Freezing one spin at a time: a lower bound for a 16-site piece of the square lattice in the Hubbard model

The sites, with one orbital each, lie on a square grid:

 1   2   3   4
 5       6   7   8   9
        10  11  12  13  14
                    15  16

The 20 nearest-neighbour bonds are 1–2–3–4, 6–7–8–9, 10–11–12–13–14, 15–16, 1–5, 3–6, 4–7, 6–10, 7–11, 8–12, 9–13, 13–15 and 14–16. The Hamiltonian is H = −t Σ hᵢⱼ + U Σ nᵢ↑nᵢ↓, where hᵢⱼ = Σσ (c†ᵢσ cⱼσ + h.c.) hops along a bond. Here t = 1 and U = 3, so energies are in units of t.

We bound E₀, the lowest energy of this finite lattice model with 14 electrons, from below using only 16×16 matrices.

Bounds are rounded outwards (lower ones down, upper ones up), unless marked “about”. Gaps and percentages come from the printed numbers.

The one-electron levels are ±2.8653, ±2.3179, ±1.7321, ±1.3504, ±1.0641, ±0.5723, ±0.3662 and 0 (twice), so 14 free electrons close a shell below a gap of 0.3662. Minimizing the one-body part and the interaction separately gives about −20.54. From above, the best determinant found, with Sᶻ = 1, gives −12.103 and a matrix-product state of bond dimension 200 gives E₀ ≤ −13.543, a correlation energy of 1.440.

Every multiplet has a state with seven electrons of each spin. Write H = H↑ + H↓, where H↑ has the up spins' one-body terms and half of the interaction. The down electrons don't move in H↑ (a Falicov–Kimball model), so its minimum is found by freezing them on seven sites, raising those by 1.5, and filling the lowest seven levels. H↓ has the same minimum. There are 11,440 patterns, in 8,437 symmetry classes, and all were bounded in interval arithmetic in 0.5 s. These are the lowest eight and the highest two. A bond is cut if just one of its ends holds a frozen electron.

frozen on | equivalent patterns | bonds cut | moving electrons there | energy ≥
{2, 4, 5, 6, 8, 14, 15} | 1 | 15 | 1.24 | −7.5180
{2, 5, 9, 10, 12, 14, 15} | 1 | 14 | 1.20 | −7.5021
{2, 4, 5, 6, 11, 14, 15} | 1 | 15 | 1.26 | −7.4953
{2, 5, 7, 9, 12, 14, 15} | 1 | 16 | 1.21 | −7.4835
{2, 4, 5, 8, 11, 14, 15} | 1 | 15 | 1.27 | −7.4774
{4, 5, 6, 8, 11, 14, 15} | 1 | 16 | 1.25 | −7.4664
{2, 3, 5, 9, 12, 14, 15} | 1 | 13 | 1.21 | −7.4603
{2, 4, 5, 6, 13, 14, 15} | 1 | 12 | 1.29 | −7.4594
{1, 2, 3, 5, 6, 10, 13} | 1 | 7 | 1.63 | −6.4818
{2, 3, 6, 7, 10, 11, 13} | 1 | 9 | 1.64 | −6.4649

With {2, 4, 5, 6, 8, 14, 15} frozen, the filled levels are −2.517, −1.854, −1.216, −0.816, −0.705, −0.307 and −0.103, and the next is 0.603. Before rounding, the filled levels add up to the table's first energy, so E₀ ≥ 2×(−7.5180) = −15.0360. That closes 79% of the distance from −20.54 to the upper bound and leaves 104% of the correlation energy.

Nothing yet makes the frozen and the moving electrons share one density, as the two spins do at Sᶻ = 0 in any multiplet. Adding Σ wᵢ(nᵢ↑ − nᵢ↓) to H↑ and subtracting it from H↓ leaves H unchanged, and keeps the halves mirror images. A moving electron now pays wᵢ and a frozen one −wᵢ. The table gives mean densities per spin and site for the pattern above, each rounded on its own, and tuned values of w, with w₁ = 0.

equivalent sites | frozen | moving | trial state | w
1 | 0 | 0.74 | 0.47 | 0
2 | 1 | 0.20 | 0.43 | −0.06
3 | 0 | 0.71 | 0.45 | 0.01
4 | 1 | 0.17 | 0.42 | −0.07
5 | 1 | 0.15 | 0.46 | −0.1
6 | 1 | 0.21 | 0.42 | −0.06
7 | 0 | 0.67 | 0.44 | −0.02
8 | 1 | 0.21 | 0.40 | −0.04
9 | 0 | 0.66 | 0.42 | −0.08
10 | 0 | 0.73 | 0.43 | −0.03
11 | 0 | 0.46 | 0.42 | −0.01
12 | 0 | 0.65 | 0.41 | −0.05
13 | 0 | 0.48 | 0.42 | −0.02
14, 15 | 1 | 0.16 | 0.49 | −0.12
16 | 0 | 0.65 | 0.45 | −0.06

lowest patterns now | bonds cut | filled levels' sum ≥ | Σw over the pattern | energy ≥
{2, 3, 5, 7, 12, 13, 16} | 15 | −7.5427 | −0.3 | −7.2427
{2, 3, 5, 7, 8, 13, 16} | 15 | −7.5310 | −0.29 | −7.2410
{1, 3, 5, 7, 8, 13, 16} | 15 | −7.4685 | −0.23 | −7.2385
{3, 7, 8, 10, 13, 14, 16} | 14 | −7.5178 | −0.28 | −7.2378
{2, 4, 5, 6, 9, 11, 12} | 14 | −7.6676 | −0.43 | −7.2376
{2, 4, 5, 8, 11, 14, 15} | 15 | −7.7574 | −0.52 | −7.2374

So E₀ ≥ 2×(−7.2427) = −14.4854, and the gap shrinks by 37%, to 65% of the correlation energy. For other U and electron numbers N the same steps give:

U | N | a lowest pattern at w = 0 | bonds cut | E₀ ≥ | with tuned w | E₀ ≤ (determinant)
−4 | 14 | {1, 4, 6, 8, 11, 13, 16} | 19 | −39.465 | −39.187 | −36.282
0.5 | 14 | {2, 4, 5, 8, 13, 14, 15} | 12 | −19.313 | −19.075 | −18.955
2 | 14 | {2, 4, 5, 6, 8, 14, 15} | 15 | −16.434 | −15.941 | −14.462
4 | 14 | {2, 5, 9, 10, 12, 14, 15} | 14 | −13.926 | −13.358 | −10.346
8 | 14 | {2, 5, 9, 10, 14, 15, 16} | 9 | −11.433 | −10.763 | −6.917
16 | 14 | {2, 5, 9, 10, 14, 15, 16} | 9 | −9.925 | −9.158 | −5.560
3 | 8 | {4, 5, 9, 10} | 7 | −15.339 | −14.844 | −13.529
3 | 10 | {4, 5, 9, 14, 16} | 7 | −16.248 | −15.684 | −13.995
3 | 12 | {4, 5, 6, 9, 14, 15} | 12 | −16.088 | −15.393 | −13.237
3 | 16 | {1, 3, 7, 9, 10, 12, 14, 15} | 20 | −13.321 | −13.321 | −10.550
3 | 18 | {1, 3, 7, 9, 10, 11, 12, 13, 16} | 15 | −9.036 | −8.486 | −6.103
3 | 20 | {1, 2, 3, 7, 8, 10, 11, 12, 13, 16} | 12 | −4.088 | −3.393 | −1.237